An electron in a layer with an electric field: Temple and Lehmann bounds

In effective atomic units, H = −½ d²/dz² + 0.02z acts in the 1D continuum region 0 < z < 10, with ψ = 0 on both walls. The electric force is 0.02, towards the left wall. Enclose E, the lowest level.

Bounds, including intermediate ones, are rounded outwards (lower ones down, upper ones up). Gaps and percentages come from the printed numbers.

If E < ρ ≤ E₂, the second level, then (H − E)(H − ρ) ≥ 0. That gives Temple's E ≥ ⟨H⟩ − variance/(ρ − ⟨H⟩) whenever ⟨H⟩ < ρ. Since 0.02z ≥ 0, and the second level without it is at least 0.1973, E₂ ≥ 0.1973. Rounding down, take ρ = 0.19.

Put z = 10x and write ψ = f(x). On 0 < x < 1,
  Hf = [−f″ + 40x f]/200.
The measure is dx, and f needs f(0) = 0 and f(1) = 0. The first four basis functions are
  f₁ = x − x²,  Hf₁ = 1/100 + (1/5)x² − (1/5)x³
  f₂ = x² − x³,  Hf₂ = −1/100 + (3/100)x + (1/5)x³ − (1/5)x⁴
  f₃ = x³ − x⁴,  Hf₃ = −(3/100)x + (3/50)x² + (1/5)x⁴ − (1/5)x⁵
  f₄ = x⁴ − x⁵,  Hf₄ = −(3/50)x² + (1/10)x³ + (1/5)x⁵ − (1/5)x⁶
i, j | ⟨fᵢ, fⱼ⟩ | ⟨fᵢ, Hfⱼ⟩ | ⟨Hfᵢ, Hfⱼ⟩
1, 1 | 1/30 | 1/200 | 57/70000
1, 2 | 1/60 | 23/8400 | 73/140000
2, 2 | 1/105 | 13/7000 | 289/630000
1, 3 | 1/105 | 71/42000 | 473/1260000
2, 3 | 1/168 | 163/126000 | 47/126000
3, 3 | 1/252 | 31/31500 | 2977/8662500
1, 4 | 1/168 | 71/63000 | 359/1260000
2, 4 | 1/252 | 59/63000 | 4321/13860000
3, 4 | 1/360 | 211/277200 | 10867/34650000
4, 4 | 1/495 | 43/69300 | 68987/225225000

Alone, f₁ has ⟨H⟩ = 3/20 ≈ 0.15000 and variance 0.0019286. Subtracting 0.0019286/0.04 ≈ 0.04822 gives E ≥ 0.1017.
The 2×2 secular equation 14000ε² − 6440ε + 631 = 0 has roots 0.14153 and 0.31848 (rounded up), so E ≤ 0.14153. Lehmann's vector, which maximizes the Temple bound, is near
  f = 2f₁ − f₂ = 2x − 3x² + x³,
  Hf = 3/100 − (3/100)x + (2/5)x² − (3/5)x³ + (1/5)x⁴,
with ⟨H⟩ = 229/1600 ≈ 0.14313 and variance 9.111e-4. Subtracting 9.111e-4/0.04687 ≈ 0.01944 gives E ≥ 0.1236.
The 3×3 secular equation 750000ε³ − 802500ε² + 242600ε − 20379 = 0 has roots 0.14141, 0.31129 and 0.61732 (rounded up), so E ≤ 0.14141. Lehmann's vector is near
  f = 2f₁ − f₃ = 2x − 2x² − x³ + x⁴,
  Hf = 1/50 + (3/100)x + (17/50)x² − (2/5)x³ − (1/5)x⁴ + (1/5)x⁵,
with ⟨H⟩ = 448/3125 ≈ 0.14336 and variance 6.081e-4. Subtracting 6.081e-4/0.04664 ≈ 0.01304 gives E ≥ 0.1303.
The 4×4 secular equation ε⁴ − 2.1600000ε³ + 1.4777455ε² − 0.37165091ε + 0.028672994 ≈ 0 has roots 0.14086, 0.30114, 0.61021 and 1.1079 (rounded up), so E ≤ 0.14086. Lehmann's vector is near
  f = 5f₁ + 5f₂ − 18f₃ + 10f₄ = 5x − 23x³ + 28x⁴ − 10x⁵,
  Hf = (69/100)x − (17/25)x² + x³ − (23/5)x⁴ + (28/5)x⁵ − 2x⁶,
with ⟨H⟩ = 58503/415000 ≈ 0.140971 and variance 3.971e-5. Subtracting 3.971e-5/0.04903 ≈ 0.000810 gives E ≥ 0.140161.

More polynomials close the gap, which is given relative to Δ = E₂ − E ≈ 0.159:
functions | Ritz upper | Temple with Ritz's vector | Lehmann lower | gap/Δ | seconds
1 | 0.151 | 0.101 | 0.101 | 0.31 | 0.001
2 | 0.142 | 0.117 | 0.123 | 0.12 | 0.002
3 | 0.142 | 0.121 | 0.130 | 0.075 | 0.003
4 | 0.14086 | 0.13966 | 0.14025 | 0.0038 | 0.004
6 | 0.140835 | 0.140791 | 0.140815 | 1.3e-4 | 0.006
8 | 0.140833890 | 0.140833843 | 0.140833873 | 1.1e-7 | 0.009
11 | 0.1408338893609 | 0.1408338893564 | 0.1408338893594 | 9.4e-12 | 0.02

The lower bound that each floor gives, with four functions (the last is min Hψ/ψ for a polynomial with one node):
floor | ρ | Lehmann
potential's minimum | 0.1973 | 0.140336
local energy | 0.299 | 0.140823
At ρ = 0.19, raising the lower bound from 0.14025 to 0.1408338893594 closes 95.7% of the 4-function gap.

Local-energy bounds on the same level with ∂ψ/∂z = −σψ at z = 10:
σ | lower | upper
0 | 0.13219 | 0.13220
0.1 | 0.13399 | 0.13400
1 | 0.13850 | 0.13851
∞ (ψ = 0) | 0.14083 | 0.14084